The monomer–dimer gas on the stacked honeycomb lattice with two types of bond

The infinite stacked honeycomb lattice has sites A and B in each cell (r₁,r₂,r₃). With a bare letter meaning cell 0, the bonds of type 1 are the translates of A–A(0,0,1), A–B, A–B(−1,0,0) and A–B(0,−1,0); those of type 2 are the translates of B–B(0,0,1). Dimers cover bonds, no two sharing a site, with activity 2z on type 1 and z on type 2, where z = 1. Bound the pressure p = lim (ln Z)/N per site.

Bounds are rounded outwards (lower ones down, upper ones up). Gaps and percentages come from the printed numbers.

By Heilmann–Lieb the matching polynomial's roots are real, with squares x ≤ 4×8 = 32, as a path continues along bonds of total weight at most 8. So p is the mean of g(x) = ½ ln(1 + x), whose derivatives alternate in sign. By Godsil, ⟨xᵏ⟩ counts closed walks of length 2k on the tree of self-avoiding paths, each outward step weighted by its activity over z.

From A, the paths of 1, 2, … steps weigh 10, 68, 484, 3428, 23812, and the closed walks of 2, 4, … steps 10, 10² + 2×2×8 + 3×2×6 = 168, 10³ + 2×10×68 + 2×2×8² + 3×2×6² + 484 = 3316, then 71056 and 1601412.
From B, the paths of 1, 2, … steps weigh 8, 62, 446, 3038, 21518, and the closed walks of 2, 4, … steps 8, 8² + 3×2×8 + 2×7 = 126, 8³ + 2×8×62 + 3×2×8² + 2×7² + 446 = 2432, then 51670 and 1160496.
With three rings of 4 bonds per cell, of total weight 24, the mean first departs from that on the tree of all non-reversing paths at k = 4: 61459 − 8×24/2 = 61363.

For k = 0, 1, …, the moments mₖ = ⟨xᵏ⟩ begin 1, 9, 147, 2874, 61363, 1380954, 32189382, 769463172. The means of (32 − x)xᵏ begin 23, 141, 1830, 30605, 582662, 12001146.

A Gauss, Radau or Lobatto rule replaces the spectrum by a few weighted nodes with the same moments up to order K, fixing none, one or both ends of x's range as nodes. The others are the roots of a polynomial that is orthogonal under the weight which vanishes at those ends. The rule integrates a Hermite interpolant of g, whose remainder has one sign, so rules with a node at 0 give lower bounds and the others upper bounds.
K = 1: Lobatto gives (23/32) g(0) + (9/32) g(32), so p ≥ 0.491.
   Gauss gives g(9), so p ≤ 1.152.
K = 2: Radau gives (22/49) g(0) + (27/49) g(49/3), so p ≥ 0.785.
   Radau gives (529/595) g(141/23) + (66/595) g(32) ≈ 0.8732 + 0.1939, so p ≤ 1.068.
K = 3: Lobatto gives 0.37925 g(0) + 0.57115 g(610/47) + (473/9536) g(32) ≈ 0 + 0.7532 + 0.0867, so p ≥ 0.839.
   Gauss, from the roots of 2x² − 47x + 129, gives 0.6603 g((47 − √1177)/4) + 0.3397 g((47 + √1177)/4) ≈ 0.472 + 0.520, so p ≤ 0.992.
K = 4: Radau, from the roots of 129x² − 3933x + 23045, gives (601/2095) g(0) + 0.4842 g(7.913) + 0.22895 g(22.575) ≈ 0 + 0.5296 + 0.3618, so p ≥ 0.891.
   Radau, from the roots of 2019x² − 40535x + 87855, gives 0.5906 g(2.472) + 0.3863 g(17.61) + 0.02311 g(32) ≈ 0.368 + 0.565 + 0.040, so p ≤ 0.973.
K = 5: Lobatto, from the roots of 966405x² − 26148192x + 129605435, gives 0.2562 g(0) + 0.45696 g(6.535) + 0.27577 g(20.52) + 0.011076 g(32) ≈ 0 + 0.461 + 0.423 + 0.019, so p ≥ 0.903.
   Gauss, from the roots of 19833x³ − 745779x² + 6858958x − 9101151, gives 0.4766 g(1.590) + 0.36062 g(12.03) + 0.16274 g(23.98) ≈ 0.227 + 0.463 + 0.262, so p ≤ 0.952.

Gaps are relative to the last row's midpoint, p ≈ 0.931, and some odd K are skipped.
K | p ≥ | p ≤ | gap/p
6 | 0.918 | 0.946 | 3.0%
7 | 0.921 | 0.939 | 1.9%
8 | 0.926 | 0.937 | 1.2%
10 | 0.9294 | 0.9335 | 0.44%
12 | 0.9305 | 0.9322 | 0.18%
These rules and 12 exact moments took 1 s. The Mayer series begins 9/2 − 147/4 + 479 − 61363/8 ≈ −7224, with growing terms. At K = 8, knowing only x ≤ 64 gives p ≤ 0.938, and having no ceiling p ≤ 0.939, which multiply the gap by 1.1 and 1.2.

The covered share of the sites is ρ = ⟨zx/(1 + zx)⟩. Its derivatives in x alternate too, and the rules without the top node are Padé approximants. These are the first few.
ρ ≤ 9z/(1 + 9z) = 0.9000
ρ ≥ 27z/(3 + 49z) ≥ 0.5192
ρ ≤ (18z + 129z²)/(2 + 47z + 129z²) ≤ 0.8259
ρ ≥ (1161z + 16434z²)/(129 + 3933z + 23045z²) ≥ 0.6490
ρ ≤ (178497z + 3796560z² + 9101151z³)/(19833 + 745779z + 6858958z² + 9101151z³) ≤ 0.7819
K = 12 gives 0.7316 ≤ ρ ≤ 0.7395. The Bethe approximation, which ignores rings, gives p ≈ 0.9300, and that lies 0.054% of p below the lower bound.